Contact forces on a line: energy bounds for ABCD with masses 2 : 3 : 1 : 2

Particles on a continuous line, at zero total momentum, have H = Σpᵢ²/2mᵢ − Σgᵢⱼ δ(xᵢ − xⱼ), with ħ = 1, masses m_A = 2, m_B = 3, m_C = 1 and m_D = 2, and couplings g_AB = 1, g_AC = 3, g_AD = 1, g_BC = 2, g_BD = 1 and g_CD = 1. Bound the bottom E of the spectrum of ABCD, and test its stability.

Bounds given as decimals are rounded outwards (lower ones down, upper ones up), and decimal values of ε down. Percentages come from the printed numbers.

Pairs. If the kinetic energy is shared out as Σaᵢⱼpᵢⱼ², with pᵢⱼ conjugate to xᵢ − xⱼ, each attractive pair contributes at least −g²/4a. With μ the reduced mass, the naive a = 1/(6μ) drops the pairs' overall motion, and Hall and Post's a = (mᵢ + mⱼ)/(2μΣm) does not. Their optimized version also mixes spectators' momenta into each pᵢⱼ (particles are numbered alphabetically). Percentages are gaps to the best upper bound, relative to its size.
The attractive pairs AB, AC, AD, BC, BD and CD get a = (5/36, 1/4, 1/6, 2/9, 5/36, 1/4) and E ≥ −9/5 − 9 − 3/2 − 9/2 − 9/5 − 1 = −98/5 (94%), or a = (25/96, 9/32, 1/4, 1/3, 25/96, 9/32) and E ≥ −24/25 − 8 − 1 − 3 − 24/25 − 8/9 ≥ −14.81 (46%). With p₁₂ = (p₁ − p₂)/2 + (1/46)p₃ − (1/23)p₄, p₁₃ = (p₁ − p₃)/2 + (3/50)p₂ + (1/10)p₄, p₁₄ = (p₁ − p₄)/2 + (3/31)p₂ + (11/62)p₃, p₂₃ = (p₂ − p₃)/2 + (1/26)p₁ + (7/52)p₄, p₂₄ = (p₂ − p₄)/2 + (4/29)p₁ + (5/29)p₃ and p₃₄ = (p₃ − p₄)/2 + (1/12)p₁ + (1/24)p₂, the shares can be a = (0.1715, 0.5399, 0.2070, 0.3827, 0.1908, 0.2194), rounded down, and E ≥ −11.90 (18%).

Orderings. Cut space into the orderings of the particles, and split each contact's g into shares y and y′ for the two orderings that meet there. In one ordering, give the particles numbers u that step up by y from left to right. Completing the squares |∂ᵢΨ + 2mᵢuᵢΨ|², with Σmu shifted to 0, absorbs those shares and leaves the energy ε = −2[Σmu² − (Σmu)²/Σm], so E ≥ min ε. One choice is y = g/2. Another is Barta's, 2mᵢuᵢ = −∂ᵢ ln ψ for ψ = exp(−Σκᵢⱼ|xᵢ − xⱼ|) with κ = μg, and then ε is ψ's local energy. Mirror images are counted together.
Here κ = 6/5 (AB), 2 (AC), 1 (AD), 3/2 (BC), 6/5 (BD) and 2/3 (CD).
ordering | ε for y = g/2 | 2mu from ψ | its ε
ABCD | −39/4 | −21/5, −3/2, 17/6, 43/15 | −814/75
ABDC | −15/4 | −21/5, −3/2, 23/15, 25/6 | −1054/75
ACBD | −87/4 | −21/5, −1/6, 3/2, 43/15 | −514/75
ACDB | −63/4 | −21/5, −1/6, 7/15, 39/10 | −526/75
ADBC | −6 | −21/5, −13/15, 9/10, 25/6 | −1006/75
ADCB | −11 | −21/5, −13/15, 7/6, 39/10 | −586/75
BACD | −18 | −39/10, −9/5, 17/6, 43/15 | −706/75
BADC | −71/16 | −39/10, −9/5, 23/15, 25/6 | −946/75
BCAD | −27 | −39/10, −7/6, 11/5, 43/15 | −162/25
BDAC | −159/16 | −39/10, −7/15, 1/5, 25/6 | −282/25
CABD | −9 | −25/6, −1/5, 3/2, 43/15 | −278/25
CBAD | −6 | −25/6, −9/10, 11/5, 43/15 | −302/25
Halving is limited by BCAD, where u = (0, 1, 5/2, 3) and E ≥ −2[63/2 − 12²/8] = −27 (167%). Barta's choice is limited by ABDC, and gives E ≥ −1054/75 (39%).

Best shares. Maximizing min ε, with y + y′ ≥ g at each contact, is a convex problem, whose solution is rounded here. The last column compares its multipliers with the orderings' probabilities in the best one-term trial state, each rounded so that they add up to 1.
ordering | y | ε | probability
ABCD | 0.726, 1.496, −0.391 | −10.20 | 0.085 / 0.083
ABDC | 0.686, 0.578, 1.391 | −10.21 | 0.080 / 0.066
ACBD | 1.154, 0.504, 0.454 | −10.21 | 0.089 / 0.101
ACDB | 1.222, 0.272, 0.546 | −10.21 | 0.065 / 0.073
ADBC | 0.716, 0.422, 1.567 | −10.21 | 0.084 / 0.071
ADCB | 0.821, 0.728, 0.433 | −10.20 | 0.058 / 0.064
BACD | 0.274, 1.747, −0.448 | −10.21 | 0.079 / 0.085
BADC | 0.314, 0.711, 1.448 | −10.20 | 0.075 / 0.068
BCAD | 0.317, 1.253, 0.179 | −10.21 | 0.076 / 0.092
BDAC | 0.52, 0.289, 1.778 | −10.21 | 0.086 / 0.082
CABD | 1.846, 0.359, 0.48 | −10.20 | 0.117 / 0.114
CBAD | 1.683, 0.641, 0.284 | −10.21 | 0.106 / 0.101
So E ≥ −10.21, and with six decimals in y, E ≥ −10.203 (0.92%, 0.1 s).

Upper bounds. The state exp(−Σ c × gap between neighbours) is continuous if each rate c depends only on the two groups that the gap separates, and an ordering then has weight Π1/c, as does its mirror image.
Barta's ψ has c = 21/5 (A|BCD), 39/10 (B|ACD), 25/6 (C|ABD), 43/15 (D|ABC), 57/10 (AB|CD), 131/30 (AC|BD) and 76/15 (AD|BC), and the weighted mean of its ε gives E ≤ −9.96. Rates (4.4, 4.3, 3.9, 3.1, 5.7, 4.7, 5.3) give −10.067, and a sum of six such terms gives −10.110 (6.5 s).

Result. The same method bounds the fragments, whose energies are the break-up thresholds. For the whole cluster, −10.203 ≤ E ≤ −10.110. The thresholds obey E(ABC) ≥ −6.711, E(ACD) ≥ −4.609, E(BD) + E(AC) ≥ −3.600 and E(BCD) ≥ −3.111, and the rest are no lower than the last, so ABCD is stable by at least 3.3.